Bounding an observable with 2-RDM conditions: 6 electrons in 5 orbitals of the molecule ONN1C=C1

The molecule C₂H₄N₂O (SMILES ONN1C=C1, with its heavy atoms numbered from the left). Bond lengths in Å: N2–N3 1.41; N2–H7 1.02. We keep 6 electrons in 5 localized RHF/6-31G orbitals, and freeze the other 32. Filled in the mean field: 1 = σ(N2–N3), 2 = σ(N2–H7), 3 = sp(N2). Empty: 4 = σ*(N2–N3), 5 = σ*(N2–H7).

H = Σ h_pq E_pq + ½ Σ (pq|rs)(E_pq E_rs − δ_qr E_ps), where E_pq = a_p†a_q + b_p†b_q, and a and b annihilate up and down electrons. Our bounds are for this finite model, defined by these rounded integrals, with h_pq = h_qp, (pq|rs) = (qp|rs) = (rs|pq) and all others zero. Repulsion integrals under 12 were replaced by their mean field. All energies are in millihartree.
h11 = −3597, h22 = −3611, h33 = −3331, h44 = −2552, h55 = −2442, h12 = −237, h13 = −129, h14 = −468, h15 = 13, h23 = −127, h24 = −35, h25 = −530, h34 = −14, h35 = 9, h45 = 39
(11|11) = 758, (11|22) = 474, (11|33) = 514, (11|44) = 697, (11|55) = 436, (22|22) = 782, (22|33) = 533, (22|44) = 467, (22|55) = 682, (33|33) = 770, (33|44) = 509, (33|55) = 495, (44|44) = 694, (44|55) = 430, (55|55) = 660
(12|12) = 23, (13|13) = 31, (14|14) = 189, (15|15) = 19, (23|23) = 36, (24|24) = 24, (25|25) = 171, (34|34) = 31, (35|35) = 30, (45|45) = 19
(11|12) = 37, (11|13) = 17, (11|23) = −17, (11|24) = 38, (11|25) = 111, (11|34) = 35, (11|35) = −28, (22|12) = 20, (22|13) = −20, (22|14) = 119, (22|15) = 29, (22|25) = 62, (22|34) = −28, (22|35) = 32, (33|13) = 36, (33|14) = 138, (33|15) = −27, (33|23) = 42, (33|24) = −15, (33|25) = 142, (33|45) = −37, (44|12) = 26, (44|15) = −12, (44|24) = 29, (44|25) = 115, (44|34) = 28, (44|35) = −20, (55|14) = 108, (55|15) = 23, (55|34) = −16, (55|35) = 26
(12|14) = 12, (12|15) = 14, (12|24) = 21, (12|25) = 17, (12|45) = 15, (13|14) = 14, (13|34) = 27, (14|25) = 56, (14|45) = −12, (15|24) = 13, (15|25) = −13, (15|45) = 17, (23|24) = −14, (23|25) = 16, (23|35) = 23, (24|45) = 17, (34|35) = −13

We want two-sided bounds on A = E21, the one-electron density matrix element between σ(N2–N3) and σ(N2–H7), in the lowest singlet. Which conditions matter for it? The variational 2-RDM (two-electron reduced density matrix) lower bound, or bootstrap, is a semidefinite program. Its unknowns are the one- and two-body moments (expectation values), and it minimizes ⟨H⟩ under conditions that the true state meets. The moments that it finds, the minimizer, need not be those of any state. They can be taken real, and averaged over spin rotations. We start with the sum rules ⟨N⟩ = 6, ⟨E_pq N⟩ = 6⟨E_pq⟩ and ⟨S²⟩ = 0, and with ⟨O†O⟩ ≥ 0 for every O that removes two electrons (the P condition), adds two (Q) or moves one (G). To bound A, we minimize ⟨A⟩ or ⟨−A⟩ instead, with the ceiling ⟨H⟩ ≤ −12903.36, which is just above the energy of the trial state. At each step we try further conditions, going on to larger ones, up to a limit, if none gains much. We shortlist them by their results, and from that list keep the cheapest that narrows the range at least nine tenths as much as the best. Tables also give the gain in the energy bound.

For orbital 1, say, α1 = a1†a1, β1 = b1†b1, α1′ = 1 − α1, n1 = E11, m1 = 2 − n1, S1 is its spin, and z1, s1 and d1 project on zero, single and double occupation. A configuration lists the number of electrons in each orbital. We compare with a trial state, here the lowest singlet eigenvector, at −12903.366. Its main configurations, with their weights rounded down, are 22200 97.9%, 02220 0.88%, 20202 0.78%, 11211 0.15%, 11202 0.04%, 22020 0.03%. Numbers are computed in floating point unless they are called proved. Proved bounds are rounded outwards. Unproved energies and gains can be off by 1 in their last digit, as we round them so that they add up. Working uses the printed numbers, an expectation value given without working uses the unrounded moments, and a 0 may be a small number rounded.

The trial state has ⟨A⟩ = 0.00443. Adding λA to H, made Hermitian, would change its energy by λ⟨A⟩ − ½χλ² to second order, with χ = 0.0123 per hartree. So actual states with a small extra energy g can shift ⟨A⟩ by about √(2χg). P, Q and G bound the energy by −12904.752, which is g = 1.392 below the ceiling, and that suggests a range of ±0.00585. Diagonalizing H + λA for all λ shows that actual singlet states within that g shift it by −0.00560 and +0.00634 at most.

Step 1. The range is −0.00135 to 0.01045, a width of 0.01180. We always look at the end that is further from the trial state's value. Here that is the upper end, the minimizer of ⟨−A⟩. We show a few of the moments, rounded, in units of 10⁻⁵. We mostly pick ones that differ a lot from the trial state's, or that A or a test below depends on.
moment | meaning | trial state | minimizer
d4 | σ*(N2–N3) doubly occupied | 964 | 1196
m2 | holes in σ(N2–H7) | 1837 | 2361
n5 | electrons in σ*(N2–H7) | 1952 | 2549
m1n4 | holes in σ(N2–N3) times electrons in σ*(N2–N3) | 3790 | 4530
m2n5 | holes in σ(N2–H7) times electrons in σ*(N2–H7) | 3455 | 4395
E21 | an electron from σ(N2–N3) to σ(N2–H7) | 443 | 1045
E52² | a pair from σ(N2–H7) to σ*(N2–H7) | −17749 | −19557
Against the trial state, the minimizer changes the terms of H that move no electrons by +10.37. Among the others, it saves most on moving a pair from σ(N2–H7) to σ*(N2–H7) (−3.09), then a pair from σ(N2–N3) to σ*(N2–N3) (−2.56), then an electron from σ(N2–N3) to σ(N2–H7) (−2.13).
With K = n4 + n5 electrons excited, ⟨K(K − 1)⟩/⟨K⟩ would be 1 for double excitations alone. It is 1.02 in the trial state and 1.18 in the minimizer, whose excitations come in larger bunches.

To find the numbered tests, we scan thousands of simple inequalities at the minimizer, and pick a few that it breaks, favouring short ones with a large estimated gain.

Erdahl's T1 condition is ⟨O†O + OO†⟩ ≥ 0 for any sum O of products of three annihilators. The three-body terms cancel.
(1) This tests the amplitude for moving a pair from σ(N2–H7) to sp(N2) with the T1 operators u = a2b2a5, v = a1a2b4 and w = a3b3a5, writing (u,v) for ⟨u†v + vu†⟩.
(u,u) = ⟨α2β2α5 + α2′β2′α5′⟩ = ⟨α5 + α2′β2′ − α2′α5 − β2′α5⟩ = 1274 + 1012 − 1128 − 1069 = 89
(v,v) = ⟨α1α2β4 + α1′α2′β4′⟩ = ⟨β4 + α1′α2′ − α1′β4 − α2′β4⟩ = 1287 + 81 − 1105 − 205 = 58
(w,w) = ⟨α3β3α5 + α3′β3′α5′⟩ = ⟨α5 + α3′β3′ − α3′α5 − β3′α5⟩ = 1274 + 121 − 86 − 85 = 1224
(u,v) = ⟨a5†b2†b4a1⟩ = −58
(u,w) = ⟨a3†b3†b2a2⟩ = 270
(v,w) = 0
For O = 4u + 3v − w, (O,O) = 16(89) + 9(58) + 1224 + 24(−58) − 8(270) − 6(0) = −382, which is impossible. The trial state gives 703.

(2) The spin of σ(N2–H7) can couple to σ*(N2–N3) only while that holds one electron, and S2·S4 is −¾ in a singlet and ¼ in a triplet. So S2·S4 ≤ ¼ s4.
⟨¼ s4 − S2·S4⟩ = ¼(183) − 71 = −25.25, which is impossible. The trial state gives 7.1.

T2 is like T1, but for products of a creator followed by two annihilators. Braces limit O to some orbitals. Three sets in braces give the orbitals for each of O's three factors. Doublet or quartet limits O to that spin. We can ask that a few orbitals have a positive reduced density matrix, with only the electron numbers and spins that the other orbitals can complete. Its higher moments are new unknowns, shared with any other condition on those orbitals. The Brillouin conditions are ⟨[H, E_pq]⟩ = 0, which holds in any eigenstate. The stability condition is ⟨[O†, [H, O]]⟩ ≥ 0 for every combination O of the E_pq, which keeps N and S and so can't lower the energy.
A condition's cost is its number of Lagrange multipliers: one for an equation or inequality, and r(r + 1)/2 for each spin block with r rows, which makes 1000 for P, Q and G.
To search for good orbitals for a type of condition, we estimate the gains of many choices for the end that we look at, solve with up to three of the most promising, and list the best for that end. Other candidates may just take the orbitals of a numbered test. In all we solve with 13 conditions, and list 9.
condition | cost | energy gain | least ⟨A⟩ | greatest ⟨A⟩ | width
(2) alone | 1 | 0.024 | −0.00129 | 0.01041 | 0.01170
(1) with any coefficients | 6 | 0.042 | −0.00131 | 0.01043 | 0.01174
Brillouin conditions | 10 | 0.000 | −0.00125 | 0.01041 | 0.01166
density matrix of {2,4} | 15 | 0.025 | −0.00129 | 0.01041 | 0.01170
T2 on {4}†{1,4}{2,5} | 46 | 0.111 | −0.00114 | 0.01031 | 0.01145
quartet T1 | 55 | 0.000 | −0.00135 | 0.01045 | 0.01180
density matrices of {1,2,5} and {2,4,5} | 182 | 0.564 | −0.00005 | 0.00920 | 0.00925
T1 on {1,2,4,5} | 220 | 0.548 | −0.00012 | 0.00930 | 0.00942
stability condition | 325 | 0.000 | −0.00135 | 0.01045 | 0.01180
The Brillouin conditions close 0% of the energy gap, and 1% of the range. We keep the density matrices of {1,2,5} and {2,4,5}.

Step 2. We look at the upper end, the minimizer of ⟨−A⟩. The unit is now 10⁻⁴.
moment | meaning | trial state | minimizer
d4 | σ*(N2–N3) doubly occupied | 96 | 112
m2 | holes in σ(N2–H7) | 184 | 224
n5 | electrons in σ*(N2–H7) | 195 | 242
E21 | an electron from σ(N2–N3) to σ(N2–H7) | 44 | 92
E52² | a pair from σ(N2–H7) to σ*(N2–H7) | −1775 | −1901

(3) This tests the amplitude for moving two electrons from σ(N2–H7) and σ*(N2–N3) to σ(N2–N3) and σ*(N2–H7) with the T2 operators u = b4†a2a4, v = b4†a1a5 and w = b5†a1a4.
(u,u) = ⟨α2α4β4′ + α2′α4′β4⟩ = ⟨α4 − α2′α4 + α2′β4 − α4β4⟩ = 122 − 13 + 15 − 112 = 12
(v,v) = ⟨α1β4′α5 + α1′β4α5′⟩ = ⟨α5 + α1′β4 − α1′α5 − β4α5⟩ = 121 + 106 − 16 − 16 = 195
(w,w) = ⟨α1α4β5′ + α1′α4′β5⟩ = ⟨α4 − α1′α4 + α1′β5 − α4β5⟩ = 122 − 111 + 18 − 16 = 13
(u,v) = ⟨a1†a5†a4a2⟩ = −53
(u,w) = ⟨−a2†b5†b4a1⟩ = 9
(v,w) = ⟨−a5†b5†b4a4⟩ = −38
For O = 7u + 2v + w, (O,O) = 49(12) + 4(195) + 13 + 28(−53) + 14(9) + 4(−38) = −129, which is impossible. The trial state gives 72.

T2′ extends T2 by letting each of its two squares add its own single annihilators, on any of the same orbitals, to O. A triangle inequality says that the probabilities of an occupation pattern on three spin orbitals and of its opposite have a nonnegative sum.
We solve with 12 conditions, and list 7.
condition | cost | energy gain | least ⟨A⟩ | greatest ⟨A⟩ | width
Brillouin conditions | 10 | 0.013 | 0.00000 | 0.00908 | 0.00908
T1 on {4,5}{4,5}{1,2,4} | 58 | 0.144 | 0.00048 | 0.00890 | 0.00842
T2′ on {1,3} | 81 | 0.001 | −0.00004 | 0.00920 | 0.00924
T2 on {4,5}†{1,2}{4,5} | 172 | 0.231 | 0.00095 | 0.00880 | 0.00785
T1 on {1,2,4,5} | 220 | 0.237 | 0.00063 | 0.00844 | 0.00781
all triangle inequalities | 240 | 0.000 | −0.00005 | 0.00920 | 0.00925
quartet T2 on {1,2,4,5} | 300 | 0.476 | 0.00156 | 0.00750 | 0.00594
We keep quartet T2 on {1,2,4,5}.

Step 3. We look at the upper end, the minimizer of ⟨−A⟩. The unit is now 10⁻⁵.
moment | meaning | trial state | minimizer
m2 | holes in σ(N2–H7) | 1837 | 2073
n5 | electrons in σ*(N2–H7) | 1952 | 2229
z1 | σ(N2–N3) empty | 901 | 959
E21 | an electron from σ(N2–N3) to σ(N2–H7) | 443 | 750
E52² | a pair from σ(N2–H7) to σ*(N2–H7) | −17749 | −18488

(4) This tests the amplitude for moving two electrons from σ(N2–H7) and σ*(N2–N3) to σ(N2–N3) and σ*(N2–H7) with the T2 operators u = b1†a1a2, v = b1†a2a3 and w = b4†a1a5.
(u,u) = ⟨α1β1′α2 + α1′β1α2′⟩ = ⟨β1′ − α1′β1′ + α1′α2′ − β1′α2′⟩ = 39
(v,v) = ⟨β1′α2α3 + β1α2′α3′⟩ = ⟨β1′ − β1′α2′ − β1′α3′ + α2′α3′⟩ = 961
(w,w) = ⟨α1β4′α5 + α1′β4α5′⟩ = ⟨α5 + α1′β4 − α1′α5 − β4α5⟩ = 1882
(u,v) = ⟨−a3†a1β1′ + a3†a1α2′⟩ = −111
(u,w) = ⟨−a5†b1†b4a2⟩ = −238
(v,w) = 0
For O = 8u + v + w, (O,O) = 64(39) + 961 + 1882 + 16(−111) + 16(−238) + 2(0) = −245, which is impossible. The trial state gives 260.

We solve with 12 conditions, and list 7.
condition | cost | energy gain | least ⟨A⟩ | greatest ⟨A⟩ | width
(4) alone | 1 | 0.006 | 0.00159 | 0.00749 | 0.00590
(4) with any coefficients | 6 | 0.008 | 0.00160 | 0.00748 | 0.00588
Brillouin conditions | 10 | 0.009 | 0.00158 | 0.00738 | 0.00580
quartet T2 on {1,2,3} | 45 | 0.005 | 0.00159 | 0.00750 | 0.00591
T2 on {1,3}†{2,5}{3,5} | 126 | 0.002 | 0.00157 | 0.00750 | 0.00593
stability condition | 325 | 0.000 | 0.00156 | 0.00750 | 0.00594
density matrix of {1,2,3,4} | 475 | 0.212 | 0.00257 | 0.00631 | 0.00374
We keep the density matrix of {1,2,3,4}.

For comparison, we add whole conditions to P, Q and G in place of ours.
condition | cost | energy gap | width | width with the Brillouin conditions too
all of T1 | 875 | 0.184 | 0.00438 | 0.00434
all of T2′ | 10455 | 0.002 | 0.00094 | 0.00093

For the conditions that we kept, the Lagrange multipliers write A and −A as constants plus terms with nonnegative expectation values (sum-of-squares certificates, too long to print). Rounding them and the trial state, checking in exact arithmetic and rounding the result outwards proves 0.00257 ≤ ⟨A⟩ ≤ 0.00631.